Lowest level of a quantum-well structure with 500 meV barriers

In this cross-section the outer rectangles reach to infinity. The inner columns are 3, 5 and 5 nm wide, and the inner rows, from the top, 8, 8 and 3 nm high.

  1    2    3    4    5
  6   [7]  [8]  [9] [10]
 11   12  [13] [14]  15
 16   17  [18] [19] [20]
 21   22   23  [24]  25

Brackets mark the well material, with V = 0 and effective mass m = 0.04. Elsewhere V = 500 meV and m = 0.08. Bound the lowest level E of −∇·c∇ + V in the plane, where c = (38.1/m) meV·nm², and its binding energy below the continuum of the quantum wells. Where is the coarse lower bound's slack?

Bounds, including those on the binding energy, are rounded outwards (lower ones down, upper ones up). Gaps and binding energies come from the printed bounds.

In meV and nm, c = 952.5 in the well and 476.3 outside. Motion along any one column or row costs at least that line's one-dimensional lowest level ε.

line | well widths | ε ≥
column 1, 6, 11, 16, 21 | no well | 500
column 2, 7, 12, 17, 22 | 8 nm | 67.1
column 3, 8, 13, 18, 23 | 19 nm | 17.9
column 4, 9, 14, 19, 24 | unbounded | 0
column 5, 10, 15, 20, 25 | 8 nm and 3 nm | 67.1
row 1, 2, 3, 4, 5 | no well | 500
row 6, 7, 8, 9, 10 | unbounded | 0
row 11, 12, 13, 14, 15 | 10 nm | 49
row 16, 17, 18, 19, 20 | unbounded | 0
row 21, 22, 23, 24, 25 | 5 nm | 121.8

The outermost lines put the continuum's edge between 67.194 and 67.195. With ε as the potential along the other axis, and the smaller c throughout, the adiabatic bound is E ≥ 27.0 by columns and 29.5 by rows. Hard walls around a 10×19 nm rectangle give E ≤ 952.5×461π²/36100 ≤ 120.1, too high to show binding.

Hersch's method gives each shared border its own number p, and adds p∫ψ² over that border to the energy on one side and −p∫ψ² on the other, which changes nothing in total. Each rectangle then separates into intervals with these Robin coefficients at their ends (c∂ψ/∂n + pψ = 0), and E is at least the lowest rectangle's level. The table gives each interval's two coefficients and its ground state, with rounded constants and coordinates measured within the rectangle, and adds up the exact levels, each rounded down.

rectangle | x ends: ground state | y ends: ground state | level ≥
1 | (open, −315): exp(0.661x) | (−335, open): exp(−0.703y) | 500 − 208.4 − 235.7 = 55.9
2 | (315, −60): sin(0.247x + 0.36) | (−475, open): exp(−0.997y) | 500 + 29.1 − 473.8 = 55.3
3 | (60, −15): cos(0.113x − 0.84) | (−465, open): exp(−0.976y) | 500 + 6.1 − 454.1 = 52.0
4 | (15, 30): cos(0.134x − 0.23) | (−465, open): exp(−0.976y) | 500 + 8.5 − 454.1 = 54.4
5 | (−30, open): exp(−0.0630x) | (−460, open): exp(−0.966y) | 500 − 1.9 − 444.4 = 53.7
6 | (open, −480): exp(1.01x) | (310, 335): sin(0.291(8−y) + 0.39) | 500 − 483.8 + 40.3 = 56.5
7 | (480, −185): sin(0.0640x + 0.13) | (155, 475): sin(0.223(8−y) + 0.42) | 3.8 + 47.2 = 51.0
8 | (185, −20): cos(0.153x − 0.90) | (25, 465): sin(0.173(8−y) + 0.34) | 22.3 + 28.4 = 50.7
9 | (20, 90): cos(0.145x − 0.14) | (40, 465): sin(0.181(8−y) + 0.35) | 19.9 + 31.0 = 50.9
10 | (−90, open): exp(−0.0945x) | (300, 460): sin(0.249(8−y) + 0.48) | −8.6 + 59.2 = 50.6
11 | (open, −340): exp(0.714x) | (−240, −310): cosh(0.651y − 1.0) | 500 − 242.8 − 202.0 = 55.2
12 | (340, −430): cosh(0.904x + 1.1) | (−55, −155): cosh(0.332y − 0.36) | 500 − 389.1 − 52.6 = 58.3
13 | (430, −15): sin(0.212x + 0.44) | (150, −25): sin(0.0948y + 0.54) | 42.6 + 8.5 = 51.1
14 | (15, 350): sin(0.220(5−x) + 0.54) | (125, −40): sin(0.0674y + 0.47) | 46.2 + 4.3 = 50.5
15 | (−350, open): exp(−0.735x) | (−290, −300): cosh(0.633y − 2.0) | 500 − 257.3 − 190.6 = 52.1
16 | (open, −505): exp(1.06x) | (105, 240): cos(0.440y − 0.46) | 500 − 535.5 + 91.9 = 56.4
17 | (505, −510): cosh(1.07x + 2.7) | (455, 55): sin(0.457y + 0.45) | 500 − 546.2 + 99.5 = 53.3
18 | (510, −45): sin(0.197x + 0.35) | (385, −150): sin(0.122y + 0.29) | 36.8 + 14.1 = 50.9
19 | (45, 325): cos(0.234x − 0.20) | (205, −125): sinh(0.0151y + 0.070) | 52.0 − 0.3 = 51.7
20 | (−325, open): exp(−0.341x) | (270, 290): cos(0.413y − 0.60) | −110.9 + 162.1 = 51.2
21 | (open, −450): exp(0.945x) | (open, −105): exp(0.220y) | 500 − 425.2 − 23.2 = 51.6
22 | (450, −130): sinh(0.143x + 0.15) | (open, −455): exp(0.955y) | 500 − 9.8 − 434.7 = 55.5
23 | (130, −255): cosh(0.537x + 0.56) | (open, −385): exp(0.808y) | 500 − 137.4 − 311.3 = 51.3
24 | (255, 375): cos(0.318x − 0.70) | (open, −205): exp(0.215y) | 96.4 − 44.2 = 52.2
25 | (−375, open): exp(−0.787x) | (open, −270): exp(0.567y) | 500 − 295.3 − 153.1 = 51.6

Hence E ≥ 50.5, set by rectangle 14. Subdividing tightens this. Each row below uses the optimal p on its grid for the lower bound, and Rayleigh–Ritz with piecewise biquadratic functions for the upper one. Those end in exponential tails.

parts per inner side | per open side | numbers p | lower | upper | gap/binding | time
1 | 1 | 40 | 50.99 | 58.94 | 58% | 7 ms
2 | 2 | 180 | 52.60 | 54.01 | 10% | 30 ms
4 | 4 | 760 | 53.16 | 53.49 | 2.4% | 80 ms
8 | 8 | 3120 | 53.348 | 53.429 | 0.59% | 0.4 s
16 | 17 | 13284 | 53.403 | 53.424 | 0.15% | 2.2 s

It binds by 13.770 to 13.792 meV (the table divides by the first), where the adiabatic bound allows 37.7 and the certificate 16.7.

With undivided rectangles, the best p makes all 25 levels equal, and their Lagrange multipliers act as probabilities. On the best trial state the 25 inequalities have a total slack of 53.424 − 50.99 ≈ 2.4. The shares, uncertified, are:

rectangle | multiplier | trial probability | slack
9 | 21.1% | 22.8% | 10.2%
8 | 16.8% | 18.8% | 3.3%
14 | 18.7% | 18.4% | 5.7%
13 | 16.4% | 17.0% | 2.3%
10 | 17.0% | 13.1% | 13.7%
7 | 2.8% | 2.8% | 3.4%
19 | 2.1% | 2.0% | 0.7%
18 | 1.5% | 1.5% | 0.4%
15 | 0.9% | 1.0% | 44.1%
24 | 0.9% | 0.7% | 1.3%
12 | 0.5% | 0.6% | 8.3%
20 | 0.2% | 0.2% | 1.4%
23 | 0.1% | 0.1% | 3.4%
25 | 0.1% | 0.1% | 1.0%
the other eleven together | 0.9% | 0.9% | 0.8%